A ring of 23 squares around 1/4 of a flux quantum

· A B C D ·
· · E ○ F G
· H I J K L
· M N O P Q
R S T U V ·
W · · · · ·

A flux f = 1/4 threads the hole ○, and the lettered unit squares are field-free, with Neumann walls. Bound the lowest eigenvalue λ₁ of the continuum magnetic Laplacian.

Bounds, including those on the difference between two levels, are rounded outwards (lower ones down, upper ones up). Gaps and that difference come from the printed bounds.

For an upper bound, let ψ have constant modulus, and let its phase change only across the strips from the hole to the outside: C and E of length 1; FG of length 2; JOU of length 3. They add like resistors, to Σ1/length = 17/6, so λ₁ ≤ (π/2)²/(23×17/6) ≤ 0.0379.

From below, split ψ into its means on the squares and a remainder, which costs at least π². That gives 1/λ₁ ≤ 1/a + 1/π², where a is the lowest level of the squares' graph Laplacian, with the phase π/2 on IJ, NO and TU. Less 0.0143, that matrix has these Gaussian pivots:

square | neighbours | diagonal | pivot
A | B | 0.9857 | 0.986
B | A C E | 2.9857 | 1.971
C | B D | 1.9857 | 1.478
D | C F | 1.9857 | 1.309
E | B I | 1.9857 | 1.214
F | D G K | 2.9857 | 2.165
G | F L | 1.9857 | 1.524
H | I M | 1.9857 | 1.986
I | E H J N | 3.9857 | 2.631
J | I K O | 2.9857 | 2.606
K | F J L P | 3.9857 | 2.993
L | G K Q | 2.9857 | 1.757
M | H N S | 2.9857 | 2.369
N | I M O T | 3.9857 | 2.904
O | J N P U | 3.9857 | 3.024
P | K O Q V | 3.9857 | 3.059
Q | L P | 1.9857 | 0.861
R | S W | 1.9857 | 1.986
S | M R T | 2.9857 | 1.933
T | N S U | 2.9857 | 1.768
U | O T V | 2.9857 | 1.635
V | P U | 1.9857 | 0.295
W | R | 0.9857 | 0.00093

All 23 are positive, so a > 0.0143 and λ₁ ≥ 0.0142. On Crouzeix–Raviart triangles of diameter h:

h | edges | Liu's bound | linear Ritz | gap/Ritz | time
1 | 153 | 0.0162 | 0.0215 | 25% | 10 ms
1/2 | 582 | 0.0174 | 0.0197 | 12% | 30 ms
1/4 | 2268 | 0.01806 | 0.01892 | 4.5% | 50 ms
1/8 | 8952 | 0.01831 | 0.01865 | 1.8% | 0.3 s

Given Liu's bound on a higher level, Lehmann–Goerisch with quartic elements encloses two.

f | graph bound | given | λ₁ | λ₂ | strips' bound
1/10 | 0.00247 | λ₃ ≥ 0.336 | 0.003202 to 0.003204 | 0.2116 to 0.2118 | 6π²/9775 ≤ 0.00606
1/5 | 0.00950 | λ₃ ≥ 0.322 | 0.01226 to 0.01227 | 0.2029 to 0.2031 | 24π²/9775 ≤ 0.0243
1/4 | 0.0142 | λ₃ ≥ 0.316 | 0.01847 to 0.01848 | 0.1965 to 0.1966 | 3π²/782 ≤ 0.0379
3/10 | 0.0195 | λ₃ ≥ 0.31 | 0.02529 to 0.02530 | 0.1892 to 0.1893 | 54π²/9775 ≤ 0.0546
2/5 | 0.0296 | λ₃ ≥ 0.301 | 0.03816 to 0.03817 | 0.1747 to 0.1749 | 96π²/9775 ≤ 0.0970
9/20 | 0.0328 | λ₃ ≥ 0.299 | 0.04241 to 0.04242 | 0.1699 to 0.1700 | 243π²/19550 ≤ 0.123
1/2 | 0.0340 | λ₃ ≥ 0.299 | 0.04395 to 0.04396 | 0.1682 to 0.1683 | 6π²/391 ≤ 0.152

At f = 1/2 they avoid crossing by 0.124 to 0.125, and the lower quartic state has these probabilities, in percent and uncertified:

  · 0.7 0.5 0.1 0.8   ·
  ·   · 2.0   ○ 2.3 3.0
  · 5.1 4.3 4.3 4.0 3.9
  · 6.2 5.7 5.3 5.0 4.7
8.1 7.2 6.5 6.0 5.7   ·
8.6   ·   ·   ·   ·   ·